Local-energy lower bounds in the S sector of charges −1, −1, +2 with masses 4, 1, 6

Particles 1, 2 and 3 have charges −1, −1, +2 and masses 4, 1, 6, and move in continuous space. With ħ = 1,
H = p₁²/8 + p₂²/2 + p₃²/12 − 2/r₁ − 2/r₂ + 1/r₁₂,
where r₁ and r₂ are measured from particle 3 and p₃ = −p₁ − p₂.
The S sector has L = 0 and even parity. Its continuum starts at E∞ = −4.8, the 1s energy of the pair (1, 3), whose reduced mass is 2.4. Bound the bottom E₁ of its spectrum from below without knowing any higher level, with gaps relative to the binding energy B = E∞ − E₁.

Bounds and the final range are rounded outwards (lower ends down, upper ends up). Gaps come from the printed numbers.

Barta's inequality. Take φ = exp(−S), which needn't be normalizable. Writing ψ = φf gives ⟨H⟩ = ∫ |φ|² Σᵢ|∇ᵢf|²/(2mᵢ) + ⟨Hφ/φ⟩, so E₁ is at least the infimum of the local energy Hφ/φ = V + Σᵢ(ΔᵢS − |∇ᵢS|²)/(2mᵢ). The poles of the potential V cancel if S's slope in each distance is exactly that pair's reduced mass times its attraction, here 2.4 × 2, (6/7) × 2 and −0.8 × 1. That gives S₀ = 4.8r₁ + (12/7)r₂ − 0.8r₁₂ and, with θᵢ the angle at particle i,
Hφ/φ = −242/35 + 0.96 cos θ₁ + (48/35) cos θ₂ − (48/35) cos θ₃.
This is least on a straight line, since a stationary triangle would need all three cosines' coefficients to share a strict sign. With particle 1, 2 or 3 in the middle it is −1378/175, −1522/175 or −562/175, so E₁ ≥ −1522/175. Dropping the repulsion and p₃² gives −10, which is worse. From above, 126 Hylleraas terms give E₁ ≤ −5.2937, which sets the scale B ≈ 0.4937.

Cubic corrections. Take S = S₀ + P/(ℓ² + r₁² + r₂²) with ℓ = 1, where the cubic P leaves those slopes unchanged wherever two particles meet. Hφ/φ is concave in P, so the best P solves a convex problem. Its terms were dropped one at a time, always the one least missed on a sample of triangles. The table admits them in the reverse order, and gives the best bound so far:
term added | E₁ ≥ | gap/B
r₁₂² | −1522/175 | 6.9
r₁³ | −1522/175 | 6.9
r₂³ | −7.53 | 4.5
r₂(r₁² − r₁₂²) | −6.66 | 2.8
r₁(r₂² − r₁₂²) | −6.51 | 2.5
r₁₂³ | −6.42 | 2.3
[r₁r₂(r₁ + r₂ − r₁₂) + r₁₂(r₁² + r₂²)/2] | −6.081 | 1.6
r₁² | −6.066 | 1.6
r₂² | −6.009 | 1.4
r₁₂(r₁² − r₂²) | −6.009 | 1.4
With all the terms, ℓ = 0.2 gives −6.38, ℓ = 0.5 gives −6.128 and ℓ = 3 gives −6.34.

Certificates. Clearing denominators turns Hφ/φ − E into a polynomial of degree 11, and its Bernstein coefficients are checked to be nonnegative on boxes of size and shape that cover all triangles, however large. With P's coefficients rounded, which can cost a little,
P = 0.77r₁₂² − 1.2r₁³ − 1.4r₂³ proves E₁ ≥ −7.6;
P = 0.73r₁₂² − 1.2r₁³ − 0.63r₂³ − 0.53r₂(r₁² − r₁₂²) proves E₁ ≥ −6.68;
P = 0.758r₁₂² − 1.85r₁³ − 1.19r₂³ − 0.706r₁₂³ − 0.847r₁(r₂² − r₁₂²) − 1.15r₂(r₁² − r₁₂²) + 1.17[r₁r₂(r₁ + r₂ − r₁₂) + r₁₂(r₁² + r₂²)/2] proves E₁ ≥ −6.084. On a few triangles, the local energy of S₀ compares as follows with that for the last P, whose three parts use the unrounded slopes:
r₁, r₂, r₁₂ | Hφ/φ for S₀ | S's three slopes | V | terms linear in S | quadratic term | Hφ/φ
0.3, 0.6, 0.3 | −7.87 | 4.56, 1.12, −0.191 | −6.667 | 7.740 | −5.936 | −4.863
0.3, 0.6, 0.6 | −5.82 | 4.54, 1.21, 0.119 | −8.33 | 8.31 | −5.56 | −5.58
0.3, 0.6, 0.9 | −3.21 | 4.61, 1.40, 0.166 | −8.89 | 8.50 | −4.95 | −5.34
0.3, 1.5, 1.8 | −3.21 | 4.81, 0.618, 0.348 | −7.4444 | 6.9859 | −5.2525 | −5.7110
0.6, 0.3, 0.3 | −8.70 | 3.73, 1.65, −0.228 | −6.67 | 8.14 | −5.71 | −4.24
0.6, 0.9, 1.2 | −4.71 | 4.11, 1.10, 0.364 | −4.72 | 3.58 | −4.73 | −5.87
0.6, 3, 3 | −5.61 | 4.79, 0.385, 0.417 | −3.667 | 3.491 | −5.207 | −5.383
1.5, 0.6, 1.2 | −7.35 | 2.77, 1.92, 0.294 | −3.83 | 4.65 | −4.39 | −3.57

What holds the cubic bound down at ℓ = 1. The dual optimum (uncertified) is a distribution over the triangles where Hφ/φ is least. Each row merges nearby triangles and shows the heaviest:
weight | r₁, r₂, r₁₂
54% | 0.42, 0.92, 1.14
17% | ≈ 0, 0.727, 0.727 (flat)
14% | infinitely large, as 1.00 : 1.00 : ≈ 0 (flat)
9% | 0.280, 0.280, ≈ 0 (flat)
4% | 0.442, ≈ 0, 0.442 (flat)
2% | infinitely large, as 1.00 : ≈ 0 : 1.00 (flat)
< 1% | all others

Higher degrees. Take S = S₀ + P/(ℓ² + r₁² + r₂²)ⁿ, with P of degree 2n + 1 and ℓ from a coarse scan:
n | coefficients | ℓ | E₁ ≥ | gap/B | seconds
1 | 10 | 1 | −6.009 | 1.4 | 0.8
2 | 40 | 0.5 | −5.3605 | 0.14 | 8
3 | 98 | 0.3 | −5.3084 | 0.030 | 50
So −5.3084 ≤ E₁ ≤ −5.2937. The binding energy lies between 0.4937 and 0.5084.